Onsager's bound for Ra¹³⁺

In atomic units and in the continuum, 75 electrons around a fixed charge 88 have H = Σ (pᵢ²/2 − 88/rᵢ) + Σ 1/rᵢⱼ, with 2775 pairs. Bound the lowest energy E.

Final and intermediate bounds are rounded outwards (lower ones down, upper ones up), with their coefficients rounded in the safe direction. Gaps and percentages come from the printed numbers.

1. Bare shells. The repulsion is positive and can be dropped. The levels −3872/n², with 2n² places each, fill as 2, 8, 18, 32, 15, so E ≥ −3872·(2 + 8/4 + 18/9 + 32/16 + 15/25) ≥ −33300.

2. Screened shells. Let v = δ/(e^(δr) − 1). Lowering the centrifugal 1/r² to v² + δv makes −88v solvable (Eckart), with levels −(88/n − nδ/2)²/2 for all ℓ < n. Once n²δ ≥ 176 a level counts as 0, which is higher. Their filled sum is at least
S = −(88 − δ/2)² − 4(44 − δ)² − 9(88/3 − 3δ/2)² − 16(22 − 2δ)² = −30976 + 2640δ − 177δ²/2, if δ ≥ 7.04, which unbinds n = 5 and leaves 15 of the 75 at zero energy.
A cloud with potential Q(1/r − v) turns p²/2 − 88/r into Q/88 of the screened operator plus 1 − Q/88 of the bare one, and each is filled separately.

3. Onsager's inequality. The kernel (1 − e^(−μr))/r < 1/r is positive definite, and completing its square about a potential u(r)/r with u(0) = 0 gives Σ 1/rᵢⱼ ≥ Σ u(rᵢ)/rᵢ − ½∫(u′² + u″²/μ²)dr − 75μ/2. For u = Q(1 − rv) the integral term is Q²(δ + δ³/(5μ²))(15 − π²)/36, and (15 − π²)/36 < 1/7. The best μ/δ is near (4Q²/2625)^(1/3). Here and below, the rows show the best Q from a scan of integers, and a few others.
Q = 37, μ = 1.3δ: E ≥ (37/88)S − (51/88)·33300 − (1369/7 + 1369/(35·1.3²) + 75·1.3/2)δ ≥ −32330 + 842.5δ − 37.22δ², at least −27570 for δ = 11.
Q = 56, μ = 1.7δ: E ≥ (7/11)S − (4/11)·33300 − (3136/7 + 3136/(35·1.7²) + 75·1.7/2)δ ≥ −31830 + 1137δ − 56.32δ², at least −26100 for δ = 10.
Q = 75, μ = 2δ: E ≥ (75/88)S − (13/88)·33300 − (5625/7 + 5625/(35·2²) + 75·2/2)δ ≥ −31320 + 1331δ − 75.43δ², at least −25450 for δ = 8.8.
Q = 86, μ = 2.2δ: E ≥ (43/44)S − (1/44)·33300 − (7396/7 + 7396/(35·2.2²) + 75·2.2/2)δ ≥ −31030 + 1397δ − 86.49δ², at least −25390 for δ = 8.1.

4. A trial state. For this bound, take the filling 1s² 2p⁶ 2s² 3d¹⁰ 3s² 3p⁶ 4f¹⁴ 4s² 4p⁶ 4d¹⁰ 5g¹⁵, which needn't be the atom's own. Average over determinants and drop exchange. By Newton's theorem each pair repels by at most ⟨1/r⟩ of its later member, so each subshell sees a point charge Z* and can be hydrogenic. Within a nodeless one there is a further factor 1 − C(4n, 2n)/16ⁿ, at most 5/8 for 1s, 0.73 for 2p, 0.78 for 3d, 0.81 for 4f and 0.83 for 5g. Some combination of hydrogenic 3d and 4d is orthogonal to the 3d already chosen, and serves as 4d with energy at most −Z*²/32; likewise for 2s, 3s, 3p, 4s and 4p.
1s²: Z* = 88 − 5/16 = 87.6875, energy −2·87.6875²/2 ≤ −7689
2p⁶: Z* = 88 − 2 − 2.5·0.73 = 84.175, energy −6·84.175²/8 ≤ −5314
2s²: Z* = 88 − 8 − 0.5 = 79.5, energy −2·79.5²/8 ≤ −1580
3d¹⁰: Z* = 88 − 10 − 4.5·0.78 = 74.49, energy −10·74.49²/18 ≤ −3082
3s²: Z* = 88 − 20 − 0.5 = 67.5, energy −2·67.5²/18 ≤ −506
3p⁶: Z* = 88 − 22 − 2.5 = 63.5, energy −6·63.5²/18 ≤ −1344
4f¹⁴: Z* = 88 − 28 − 6.5·0.81 = 54.735, energy −14·54.735²/32 ≤ −1310
4s²: Z* = 88 − 42 − 0.5 = 45.5, energy −2·45.5²/32 ≤ −129
4p⁶: Z* = 88 − 44 − 2.5 = 41.5, energy −6·41.5²/32 ≤ −322
4d¹⁰: Z* = 88 − 50 − 4.5 = 33.5, energy −10·33.5²/32 ≤ −350
5g¹⁵: Z* = 88 − 60 − 7·0.83 = 22.19, energy −15·22.19²/50 ≤ −147
The sum is −21773, and rounding up, E ≤ −21770.

Result: −25390 ≤ E ≤ −21770. Relative to the trial state's total binding, 21770, the gaps are 53.0% (no repulsion) and 16.6% (Onsager). Screening with Q = 86 closes 68.6% of the first gap.

Uncertified slack: at Q = 86 and δ = 8.1 the true one-particle levels are 1s² −3532, 2s² −652, 2p⁶ −646, 3s² −154, 3p⁶ −149, 3d¹⁰ −139, 4s² −21, 4p⁶ −18, 4d¹⁰ −10, 5s² −0.88, 5p⁶ −0.48, 6s² −0.31, 5d¹⁰ −0.22, 6p⁶ −0.22, 7s² −0.16, 6d¹ −0.13. They sum to about −15095, against (43/44)S − (1/44)·33300 ≈ −15805, so step 2 loses 710. A numerical mean field with exchange gives −23046, which is 1276 below the trial bound. That leaves 1634 of the gap 3620 to Onsager's step and that estimate's own error.

Rescaling step 1 shows that a state with kinetic energy T has a nuclear attraction of at most 2√(33300T). In the state of energy E, T = −E ≥ 21770 by the virial theorem, and the repulsion is the attraction less 2T. That falls with T here, so ⟨Σ 1/rᵢⱼ⟩ ≤ 2√(33300·21770) − 2·21770 ≤ 10400.

Second case. Onsager's bound for Th¹⁵⁺. 75 electrons around a fixed charge 90 have H = Σ (pᵢ²/2 − 90/rᵢ) + Σ 1/rᵢⱼ, with 2775 pairs.

1. Bare shells. The levels −4050/n², with 2n² places each, fill as 2, 8, 18, 32, 15, so E ≥ −4050·(2 + 8/4 + 18/9 + 32/16 + 15/25) = −34830.

2. Screened shells. Their filled sum is at least
S = −(90 − δ/2)² − 4(45 − δ)² − 9(30 − 3δ/2)² − 16(45/2 − 2δ)² = −32400 + 2700δ − 177δ²/2, if δ ≥ 7.2, which unbinds n = 5 and leaves 15 of the 75 at zero energy.

3. Onsager's inequality. The kernel (1 − e^(−μr))/r < 1/r is positive definite, and completing its square about a potential u(r)/r with u(0) = 0 gives Σ 1/rᵢⱼ ≥ Σ u(rᵢ)/rᵢ − ½∫(u′² + u″²/μ²)dr − 75μ/2. The best μ/δ is near (4Q²/2625)^(1/3).
Q = 37, μ = 1.3δ: E ≥ (37/90)S − (53/90)·34830 − (1369/7 + 1369/(35·1.3²) + 75·1.3/2)δ ≥ −33840 + 842.5δ − 36.39δ², at least −28980 for δ = 12.
Q = 56, μ = 1.7δ: E ≥ (28/45)S − (17/45)·34830 − (3136/7 + 3136/(35·1.7²) + 75·1.7/2)δ ≥ −33320 + 1137δ − 55.07δ², at least −27460 for δ = 10.
Q = 75, μ = 2δ: E ≥ (5/6)S − (1/6)·34830 − (5625/7 + 5625/(35·2²) + 75·2/2)δ ≥ −32810 + 1331δ − 73.75δ², at least −26810 for δ = 9.
Q = 83, μ = 2.2δ: E ≥ (83/90)S − (7/90)·34830 − (6889/7 + 6889/(35·2.2²) + 75·2.2/2)δ ≥ −32590 + 1382δ − 81.62δ², at least −26750 for δ = 8.5.

4. A trial state.
1s²: Z* = 90 − 5/16 = 89.6875, energy −2·89.6875²/2 ≤ −8043
2p⁶: Z* = 90 − 2 − 2.5·0.73 = 86.175, energy −6·86.175²/8 ≤ −5569
2s²: Z* = 90 − 8 − 0.5 = 81.5, energy −2·81.5²/8 ≤ −1660
3d¹⁰: Z* = 90 − 10 − 4.5·0.78 = 76.49, energy −10·76.49²/18 ≤ −3250
3s²: Z* = 90 − 20 − 0.5 = 69.5, energy −2·69.5²/18 ≤ −536
3p⁶: Z* = 90 − 22 − 2.5 = 65.5, energy −6·65.5²/18 ≤ −1430
4f¹⁴: Z* = 90 − 28 − 6.5·0.81 = 56.735, energy −14·56.735²/32 ≤ −1408
4s²: Z* = 90 − 42 − 0.5 = 47.5, energy −2·47.5²/32 ≤ −141
4p⁶: Z* = 90 − 44 − 2.5 = 43.5, energy −6·43.5²/32 ≤ −354
4d¹⁰: Z* = 90 − 50 − 4.5 = 35.5, energy −10·35.5²/32 ≤ −393
5g¹⁵: Z* = 90 − 60 − 7·0.83 = 24.19, energy −15·24.19²/50 ≤ −175
The sum is −22959, and rounding up, E ≤ −22950.

Result: −26750 ≤ E ≤ −22950. Relative to the trial state's total binding, 22950, the gaps are 51.8% (no repulsion) and 16.6% (Onsager). Screening with Q = 83 closes 68.0% of the first gap.

Uncertified slack: at Q = 83 and δ = 8.5 the true one-particle levels are 1s² −3706, 2s² −693, 2p⁶ −688, 3s² −172, 3p⁶ −167, 3d¹⁰ −156, 4s² −32, 4p⁶ −28, 4d¹⁰ −20, 4f¹⁴ −7.0, 5s² −5.5, 5p⁶ −4.4, 5d⁷ −2.7. They sum to about −16418, against (83/90)S − (7/90)·34830 ≈ −17321, so step 2 loses 903. A numerical mean field with exchange gives −24294, which is 1344 below the trial bound. That leaves 1553 of the gap 3800 to Onsager's step and that estimate's own error.